40 spins with all-to-all anisotropic exchange: bounds from sums of squares

40 spins ½ in a fully symmetric state have ferromagnetic couplings along x and ferromagnetic ones along y, in a field (0, 0, 100). On the 41 states of S = 20, with [S_x, S_y] = iS_z,
H = −2 S_x² − 3 S_y² − 100 S_z.
Bound the lowest eigenvalue E.

Bounds are rounded outwards (lower ones down, upper ones up). Gaps and percentages come from the printed numbers, unless stated otherwise.

A coherent state along the unit vector n has ⟨S_x²⟩ = 390 n_x² + 10, so ⟨H⟩ = −780 n_x² − 1170 n_y² − 2000 n_z − 50. At n = (0, 0.52, √0.7296), E ≤ −2074.700. At the unrounded minimum the curvatures of ⟨H⟩/S are 31.53 and 39.00, so harmonic fluctuations would lower its −2074.7009 by (√39.00 − √31.53)²/4, to −2074.8001 (uncertified). With m the projection on the unrounded best n, the states m = 19 and 18 lie 35.3 and 73.1 above m = 20, and |⟨20|H|18⟩| ≈ 2.67. Mixing m ≥ 18 gives E ≤ −2074.8040, m ≥ 16 gives E ≤ −2074.8226, m ≥ 12 gives E ≤ −2074.8266 and m ≥ 4 gives E ≤ −2074.8297.

Berezin–Lieb. H is an integral over coherent-state projectors, which resolve the identity, of a function found by S_x → 21 n_x and S_x² → 21·21.5 n_x² − 10.5. So E is at least that function's minimum on the sphere. The function is −903 n_x² − 1354.5 n_y² − 2100 n_z + 52.5. Adding 1354.5 (n² − 1) and completing squares, E ≥ 52.5 − 1354.5 − 1050²/1354.5 ≥ −2115.954.

Real squares. Adding 3 times the Casimir S_x² + S_y² + S_z² = 420 gives H + 1260 = S_x² + 3 S_z² − 100 S_z. Completing each square, E ≥ −1260 − 50²/3 ≥ −2093.334. Equality would need the sharp values S_x = 0 and S_z ≈ 16.7, against ΔS_x ΔS_y ≥ |⟨S_z⟩|/2 ≈ 8.35.

Complex squares are positive too, and bring in the commutators:
A = 1.0034 S_x + 0.0584 iS_y, A†A = 1.00681156 S_x² + 0.00341056 S_y² − 0.05859856 S_z,
B = 3.0034 S_z − 49.9708, B†B = 9.02041156 S_z² − 300.16460144 S_z + 2497.08085264.
With 3.0034 times the Casimir,
H + 1261.428 = 1.0034 S_x² + 0.0034 S_y² + 3.0034 S_z² − 100 S_z = A†A/1.0034 + B†B/3.0034 + r S_y² − 49.9708²/3.0034,
where r = 0.0034 − 0.0584²/1.0034 ≈ 1.0×10⁻⁶ > 0. So E ≥ −1261.428 − 49.9708²/3.0034 ≥ −2092.847.

Diagonalization gives E ≤ −2074.9219, which is about 0.221 below the best coherent state's −2074.7009. Gaps are shares of that 0.221. The ground state's unrounded moments give ⟨A†A/1.0034⟩ ≈ 7.4, ⟨B†B/3.0034⟩ ≈ 10 and ⟨r S_y²⟩ ≈ 0.00011. The harmonic estimate is too high by 55%. The best sums of squares of polynomials of degree d in the spin give these bounds, beside the (uncertified) moments of their dual solutions. Each row has its own certificate, which isn't printed, so d = 1 can beat the rounded squares above.
d | operators | E ≥ | gap | ⟨S_x²⟩ | ⟨S_y²⟩ | ⟨S_z²⟩ | ⟨S_z⟩ | time
1 | 4 | −2092.8459 | 8110% | 0.49 | 142.69 | 276.82 | 16.64 | 20 ms
2 | 9 | −2075.1691 | 112% | 6.88 | 111.64 | 301.49 | 17.27 | 60 ms
3 | 16 | −2074.9655 | 20% | 7.85 | 112.39 | 299.76 | 17.22 | 0.2 s
4 | 25 | −2074.9262 | 1.9% | 8.02 | 112.48 | 299.50 | 17.21 | 0.5 s
exact | – | −2074.9220 | – | 8.03 | 112.46 | 299.51 | 17.21 | –

For other spins, with the linear terms multiplied by S/20, the energy, that scale and each method's gap are below. The row S = 20 uses the figures above, and the others unrounded ones.
S | E ≤ | scale | Berezin–Lieb | real squares | d = 1 | d = 2
5 | −138.616 | 0.746 | 1537% | 465% | 419% | 0.083%
10 | −530.075 | 0.778 | 2726% | 1062% | 1007% | 5.3%
20 | −2074.921 | 0.221 | 18567% | 8331% | 8110% | 112%
40 | −8215.636 | 0.109 | 72894% | 34549% | 34067% | 185%
80 | −32697.322 | 0.132 | 118240% | 57534% | 57121% | 111%